Two electrons in LiHe₂⁵⁺, with neighbouring nuclei 0.4 bohr apart

Nuclei of charges 3, 2 and 2 are fixed in that order on a line, 0.4 bohr apart. In atomic units and in the continuum, an electron has h = −∇²/2 − Σ Zₖ/rₖ. Bound the lowest level E of H = h₁ + h₂ + 1/r₁₂.

Final and intermediate bounds are rounded outwards (lower ones down, upper ones up). Gaps come from the printed bounds.

1. The united atom. Sharing the kinetic energy and the repulsion as 3/7, 2/7, 2/7 makes H an average of ions of charge 7. Their bare ground state has ⟨r₁₂⟩ = 5/16, so Bazley's projection gives E ≥ −49 + min(16/5, 147/8) = −45.8.

2. The two lowest levels e₁ and e₂ of h. With K = (κ² − ∇²)/2, each 1/rₖ is K/κ on e^(−κrₖ) and at most K/(2κ) on its K-orthogonal complement (Coulomb Sturmians). In K's inner product their normalized overlap is S = (1 + κd)e^(−κd) at distance d. So h's nth level is at least −κ²/2 if Σ Zₖ + λₙ ≤ 2κ, where λₙ is the nth largest eigenvalue of SₖₗZₗ.
At κ = 5.36, S is at most 0.3685 (d = 0.4) and 0.0727 (d = 0.8), and λ₁ is at most the largest row sum with the weights 1, 0.86, 0.5:
nucleus 1: 3 + 1.72·0.3685 + 0.0727 ≤ 3.707
nucleus 2: 2 + (4·0.3685)/0.86 ≤ 3.714
nucleus 3: 2 + (1.72·0.3685 + 3·0.0727)/0.5 ≤ 3.704
As 7 + 3.714 ≤ 2·5.36, e₁ ≥ −5.36²/2 ≥ −14.37.
At κ = 4.67, S, rounded up by less than 0.001, is 0.443 and 0.113, and by interlacing λ₂ is at most the largest absolute row sum after subtracting 0.442 from every S:
nucleus 1: 3·0.558 + 2·0.001 + 2·0.33 = 2.336
nucleus 2: 2·0.558 + 5·0.001 = 1.121
nucleus 3: 2·0.558 + 2·0.001 + 3·0.33 = 2.108
As 7 + 2.336 ≤ 2·4.67, e₂ ≥ −10.91. Without repulsion, E ≥ −2·14.37 = −28.74.

3. Projecting on the unknown orbital. With Δ = e₂ − e₁, the dipole sum rule limits each coordinate's variance in h's ground state to 1/(2Δ), so ⟨r₁₂⟩ ≤ √(3/Δ) for two electrons in it. Bazley's bound 2e₁ + min(√(Δ/3), Δ) rises with both levels, so their lower bounds may stand in.
E ≥ −2·14.37 + min(√(3.46/3), 3.46) ≥ −27.67.

4. A trial state. Put both electrons in (1 + s)e^(−s) at the centre of charge, with s = 4.8r. Its kinetic energy is (3/14)·4.8², its self-repulsion is (5373/12544)·4.8, and its potential is 4.8·v(s), with v = 1/s − (1/s + 19/14 + 5s/7 + s²/7)e^(−2s).
Charge 2 at distance 0.4·1/7: s ≤ 0.27429 and v ≥ 0.63583.
Charge 3 at distance 0.4·6/7: s ≤ 1.6458 and v ≥ 0.47641.
Charge 2 at distance 0.4·8/7: s ≤ 2.1943 and v ≥ 0.40520.
So E ≤ (3/7)·4.8² − 9.6·(2·0.63583 + 3·0.47641 + 2·0.40520) + (5373/12544)·4.8 ≤ −21.77.

Result: −27.67 ≤ E ≤ −21.77. Relative to the trial state's total binding, 21.77, the gaps are 110% (united atom), 32.0% (no repulsion) and 27.1% (sum rule). A Gaussian basis gives e₁ ≈ −12.61 and e₂ ≈ −7.45 (uncertified), with which step 3 would give −23.91.

Second case. Nuclei of charges 3, 2 and 2 are fixed in that order on a line, 0.8 bohr apart.

1. The united atom. As in the last case.

2. The two lowest levels e₁ and e₂ of h.
At κ = 5.04, S is at most 0.0893 (d = 0.8) and 0.0029 (d = 1.6), and λ₁ is at most the largest row sum with the weights 1, 0.26, 0.053:
nucleus 1: 3 + 0.52·0.0893 + 0.106·0.0029 ≤ 3.047
nucleus 2: 2 + (3.106·0.0893)/0.26 ≤ 3.067
nucleus 3: 2 + (0.52·0.0893 + 3·0.0029)/0.053 ≤ 3.041
As 7 + 3.067 ≤ 2·5.04, e₁ ≥ −5.04²/2 ≥ −12.71.
At κ = 4.62, S, rounded up by less than 0.001, is 0.117 and 0.006, and by interlacing λ₂ is at most the largest absolute row sum after removing nucleus 1:
nuclei 2 and 3: 2 + 2·0.117 = 2.234
As 7 + 2.234 ≤ 2·4.62, e₂ ≥ −10.68. Without repulsion, E ≥ −2·12.71 = −25.42.

3. Projecting on the unknown orbital.
E ≥ −2·12.71 + min(√(2.03/3), 2.03) ≥ −24.60.

4. A trial state. Put both electrons in e^(−s) at nucleus 1, with s = 2.8r. Its kinetic energy is (1/2)·2.8², its self-repulsion is (5/8)·2.8, and its potential is 2.8·v(s), with v = 1/s − (1/s + 1)e^(−2s).
Charge 3 at the centre: v = 1.
Charge 2 at distance 0.8: s = 2.24 and v ≥ 0.43003.
Charge 2 at distance 1.6: s = 4.48 and v ≥ 0.22305.
So E ≤ 2.8² − 5.6·(3 + 2·0.43003 + 2·0.22305) + (5/8)·2.8 ≤ −14.52.

Result: −24.60 ≤ E ≤ −14.52. Relative to the trial state's total binding, 14.52, the gaps are 215% (united atom), 75.1% (no repulsion) and 69.4% (sum rule). A Gaussian basis gives e₁ ≈ −8.78 and e₂ ≈ −6.66 (uncertified), with which step 3 would give −16.72.